The local spin of P in HPSe from energy bounds alone

HPSe lies in the yz plane, with z pointing from P to Se and H on the +y side. It has P–H = 1.45 Å, P–Se = 2.09 Å and ∠HPSe = 101°. Ĥ is the Coulomb Hamiltonian of 12 electrons (38 more are frozen) in 9 orbitals: 15a′² 16a′² 17a′² 18a′² 6a″² 19a′² of Hartree–Fock (RHF) in cc-pVDZ, and the 3 virtual combinations closest to the STO-3G space. Its rounded integrals define a finite-basis problem, not the continuum one. Energies are in mEh, with totals counted from E(RHF) = −2741.115 Eh. The Fock levels are 15a′ −955 (59% on Se), 16a′ −741 (44% on P), 17a′ −515 (44% on P), 18a′ −428 (53% on P), 6a″ −380 (62% on Se), 19a′ −332 (80% on Se), 7a″ 49 (62% on P), 20a′ 295 (56% on P) and 21a′ 392 (54% on P). Percentages are uncertified weights of orbitals on atoms and, below, of vectors in excitations i → a of the RHF determinant (only the largest are listed).

ψ is the lowest of 1316 ¹A′ states (in Cs), and A is the local spin of P, S² of the electrons in its valence atomic orbitals. Operators are projected on these states. Atomic orbitals are the valence STO-3G functions, projected on the active orbitals and Löwdin-orthogonalized. Enclose ⟨A⟩ in ψ from the concavity of the lowest energy of Ĥ + λA, using a sharp floor under the second level and these trial states, found anew at each λ in fixed orbitals: configuration interaction truncated by excitation rank. Bounds are rounded outwards. Widths are taken from the printed bounds; other table entries, intermediate steps and diagnostics use unrounded values.

As exceptions, the worked example's bounds on ⟨A⟩, its δ, each λ* and ratios quoted in the text come from the printed numbers. The Ritz bound U is rounded up, and Temple's L down.

The RHF value is 1.09. A's spectrum lies between A₋ = 0 and A₊ = 3.75. With ψ as a trial state, the lowest ¹A′ level of Ĥ + λ(A − 1.1) obeys E₀(λ) ≤ E₀(0) + λ(⟨A⟩ − 1.1). So ⟨A⟩ is enclosed by a Ritz bound U ≥ E₀(0) and Temple's L = E − σ²/(β − E) ≤ E₀(±λ), where E and σ are a trial state's mean energy and spread. β is the second level (at λ = 0, 78% 6a″ → 7a″) rounded down, and is proved by an untimed Cholesky factorization after lifting the lowest state. λ is in mEh.

CISDT (396 functions) has U = −68.8. At λ = 100, L = −55.96 − 54.341²/(147 + 55.96) ≈ −70.6, so ⟨A⟩ ≥ 1.1 + (−70.6 + 68.8)/100 ≈ 1.0. At λ = −100, L = −115.24 − 126.89²/(154 + 115.24) ≈ −175.1, so ⟨A⟩ ≤ 1.1 + (−68.8 + 175.1)/100 ≈ 2.2.
λ | E | σ | β | L | ⟨A⟩
−500 | −561.2 | 530 | −576 | none | –
−200 | −195.5 | 212 | 34 | −390.8 | ≤ 2.8
−100 | −115.2 | 127 | 154 | −175.1 | ≤ 2.2
−50 | −87.5 | 95.9 | 176 | −122.5 | ≤ 2.2
−20 | −75.2 | 81.8 | 173 | −102.3 | ≤ 2.8
0 | −68.8 | 74.4 | 170 | −92.0 | –
20 | −63.7 | 68.3 | 167 | −84.0 | ≥ 0.3
50 | −58.6 | 61.4 | 160 | −75.9 | ≥ 0.9
100 | −56.0 | 54.3 | 147 | −70.6 | ≥ 1.0
200 | −68.3 | 52.3 | 110 | −83.7 | ≥ 1.0
500 | −180.6 | 144 | −52 | −341.9 | ≥ 0.5

Summed over excited states, the uncertified curvature −E₀″(0) is χ = 2×0.211²/243 (78% 6a″ → 7a″) + 2×0.347²/411 (46% 6a″² → 7a″²) + 2×0.321²/565 (19% 6a″ 19a′ → 7a″ 21a′) + 2×0.416²/572 (23% 6a″ 19a′ → 7a″ 21a′) + … ≈ 0.00391. If the uncertainty δ = U − L(0) = 23.2 and χ stayed constant, ±λ would give a width of 2δ/λ + χλ, which is least, 0.85, at λ* = √(46.4/0.00391) ≈ 110. At the two best λ, though, E − L is 15 and 60. Of the actual 1.2, rounding aside, about 59% comes from the errors of L, 36% from curvature and the rest from the error of U. Upper bounds E cannot replace L: doing so at λ = ±10 would claim [1.370, 1.404], and miss the true 1.415.

For each trial space, trying round λ in a range set by λ*, the excitation gap and A's spread, and with the width in units of 0.323, the distance from RHF's 1.092 to the uncertified true 1.415:
trial | dimension | ms each | δ | λ* | best λ tried | lower | upper | width
RHF | 1 | <0.1 | 450 | 480 | 200, −100 | A₋ | A₊ | 12
CISD | 106 | 0.5 | 32 | 130 | ±100 | 0.9 | 2.3 | 4.3
CISDT | 396 | 5 | 23 | 110 | ±100 | 1.0 | 2.2 | 3.7
CISDTQ | 891 | 47 | 0.98 | 22 | ±20 | 1.33 | 1.51 | 0.56
CISDTQ5 | 1216 | 130 | 0.31 | 13 | ±10 | 1.36 | 1.48 | 0.37

From CISDT to CISDTQ5, δ shrinks 74-fold and the width 10-fold. The RHF value, 1.092, is first excluded by CISDTQ, and CISDTQ5 proves that correlation in this space raises ⟨A⟩ by 0.26 to 0.39.

Varying P–Se, with new orbitals, CISDTQ5 gives:
P–Se | RHF value | β − U | δ | λ | lower | upper
1.80 Å | 1.1 | 307 | 0.10 | ±10 | 1.315 | 1.364
2.09 Å | 1.09 | 242 | 0.31 | ±10 | 1.36 | 1.48
2.40 Å | 1.09 | 181 | 0.96 | ±20 | 1.42 | 1.65
2.80 Å | 0.87 | 113 | 1.6 | ±20 | 1.52 | 1.90
3.30 Å | 0.53 | 54 | 0.54 | ±10 | 2.04 | 2.32